Whole electrons as constraints: SnH as its bond stretches, (5e, 5o)

The bond length is set to r = 1.79, 3.6, 4.5 and 5.7 Å. At each point H is the Coulomb Hamiltonian of 5 electrons in the 5 active orbitals of a ²B₂ CASSCF/def2-SVP (core potential on Sn) solution, with 9 inner orbitals (4 a₁, 1 a₂, 2 b₁, 2 b₂) kept full. This finite model is defined by its integrals in double precision, and its lower bounds say nothing about the continuum.

The active orbitals are rotated to diagonalize their Löwdin population on one side of the bond, A (Sn), assigned to A if that exceeds ½, and made natural within each side. At 5.7 Å, A has orbitals 1, 2, 3 and 4 of these (C2v labels):
1 (a₁): Sn 5sσ
2 (b₂): Sn 5pπ
3 (a₁): Sn 5pσ
4 (b₁): Sn 5pπ
5 (a₁): H 1sσ

E(r) is H's lowest doublet eigenvalue, in millihartree (mEh) from −213.925 hartree, and the stretching energy is E(5.7 Å) − E(1.79 Å). Do the density-matrix lower bounds share out fractions of an electron, and what does it buy to forbid that?

Energy bounds are rounded outwards (lower ones down, upper ones up). The gaps and percentages that follow come from the printed numbers, and are rounded up where marked ≤.

⟨H⟩ is linear in the one- and two-electron density matrices (the moments), so its minimum under conditions that every state obeys is a lower bound, here certified in interval arithmetic. The minimizing moments are called the optimum. With annihilators a, occupations n = a†a and their total N, ⟨B†B⟩ ≥ 0 for any linear combination B of monomials aa (D), a†a† (Q) or a†a (G). For aaa (T1) or a†aa (T2), the three-electron terms cancel in ⟨B†B + BB†⟩ ≥ 0. With S_z = S = 1/2, the sum rules are ⟨X(N↑ − 3)⟩ = ⟨X(N↓ − 2)⟩ = ⟨XS₊⟩ = 0 for X = 1 or a†a.

A count K, meaning a sum of occupations with integer coefficients, has integer eigenvalues, so ⟨(K − j)(K − j − 1)⟩ ≥ 0 for every whole j. This cut is linear in the moments. It says that if ⟨K⟩ has the fractional part f, then K's variance is at least f(1 − f), where G only asks for 0.

Full CI gives a numerically exact trial state Ψ, and a stretching energy of 81.798 mEh. Each lower bound below is followed by its gap to the trial energy, as a share of that. N_A counts the active electrons on A, and is listed by its mean and variance (rounded and uncertified).
r | E ≤ | N_A in Ψ | E ≥ by DQG | its N_A | E ≥ by DQG+T1+T2 | its N_A
1.79 Å | −0.187 | 3.914, 0.373 | −1.152 (1.2%) | 3.914, 0.372 | −0.188 (≤ 0.0013%) | 3.914, 0.373
3.6 Å | 77.081 | 3.976, 0.044 | 75.197 (2.3%) | 3.977, 0.042 | 77.080 (≤ 0.0013%) | 3.976, 0.044
4.5 Å | 81.147 | 3.998, 0.005 | 79.250 (2.3%) | 3.997, 0.005 | 81.146 (≤ 0.0013%) | 3.998, 0.005
5.7 Å | 81.611 | 4.000, 0.000 | 79.752 (2.3%) | 4.000, 0.000 | 81.610 (≤ 0.0013%) | 4.000, 0.000
At 5.7 Å neither optimum clearly breaks the cut for N_A, but other counts can still be too sharp.

At 5.7 Å, Ψ has the leading weights |21101⟩ 0.983, |01121⟩ 0.016 (digits are occupations), and the mean occupations 1.97, 1.00, 1.00, 0.03, 1.00. The DQG optimum has 1.96, 1.00, 1.00, 0.04, 1.00. A search over coefficients 0 and ±1 now adds, at first one at a time, cuts that are violated by over 0.001 (n with no arrow counts both spins). Each line describes the optimum under the cuts above it, only the first few are shown, and a sum marked ≈ was taken before rounding. From DQG, each line's cut is the best of up to six tried.

From DQG, where E ≥ 79.752:
K = n₁↓ + n₂↑ + n₃↑ + n₄↑ − n₁↑ − n₄↓ has the mean 1.679 and the variance 0.180, below 0.679×0.321 = 0.218 (in Ψ, 1.667 and 0.222). Imposing ⟨(K − 1)(K − 2)⟩ ≥ 0 gives E ≥ 80.340, with 32% of the gap closed.
K = n₁↑ + n₃ + n₅ − n₂ has the mean 1.9802 and the variance 0.0162, below 0.9802×0.0198 = 0.0194 (in Ψ, 1.9836 and 0.0161). Imposing ⟨(K − 1)(K − 2)⟩ ≥ 0 gains next to nothing.

At 3.6 Å, the orbitals are 1 [Sn 5sσ, a₁], 2 [Sn 5pπ, b₂], 3 [Sn 5pσ, a₁], 4 [Sn 5pπ, b₁] and 5 [H 1sσ, a₁], with the first 4 on A. Ψ has the leading weights |21101⟩ 0.940, |21002⟩ 0.032, |01121⟩ 0.016, |21200⟩ 0.010, and the mean occupations 1.97, 1.00, 0.98, 0.03, 1.02. The DQG optimum has 1.96, 1.00, 0.98, 0.04, 1.02.

From DQG, where E ≥ 75.197:
K = n₁↓ + n₅↓ − n₁↑ has the mean 0.674 and the variance 0.202, below 0.674×0.326 = 0.220 (in Ψ, 0.661 and 0.225). Imposing ⟨K(K − 1)⟩ ≥ 0 gives E ≥ 75.551, with 19% of the gap closed.
K = n₁ + n₃ + n₄↓ + n₅ − n₂ has the mean 2.9782 and the variance 0.0157, below 0.9782×0.0218 = 0.0213 (in Ψ, 2.9832 and 0.0165). Imposing ⟨(K − 2)(K − 3)⟩ ≥ 0 gives E ≥ 75.555, with 19% of the gap closed so far.

The lower bounds after up to 24 such cuts each (at most 12 a round), with the share of each gap that the cut for N_A alone closes, and that all of them close (– if the search found none violated by over 0.001 at the start, or there was no gap):
r | DQG and cuts | N_A alone | all cuts | DQG+T1+T2 and cuts | N_A alone | all cuts
1.79 Å | −1.152 (1.2%) | – | – | −0.188 (≤ 0.0013%) | – | –
3.6 Å | 75.558 (1.9%) | – | 19% | 77.080 (≤ 0.0013%) | – | –
4.5 Å | 79.813 (1.6%) | – | 30% | 81.146 (≤ 0.0013%) | – | –
5.7 Å | 80.341 (1.6%) | – | 32% | 81.610 (≤ 0.0013%) | – | –

At 5.7 Å, DQG with cuts (5.7 s, the whole search included) is still looser than DQG+T1+T2 without (0.8 s). In this orbital space the stretching energy is at least 79.752 − (−0.187) = 79.939 mEh by DQG, and at least 81.610 − (−0.187) = 81.797 by DQG+T1+T2.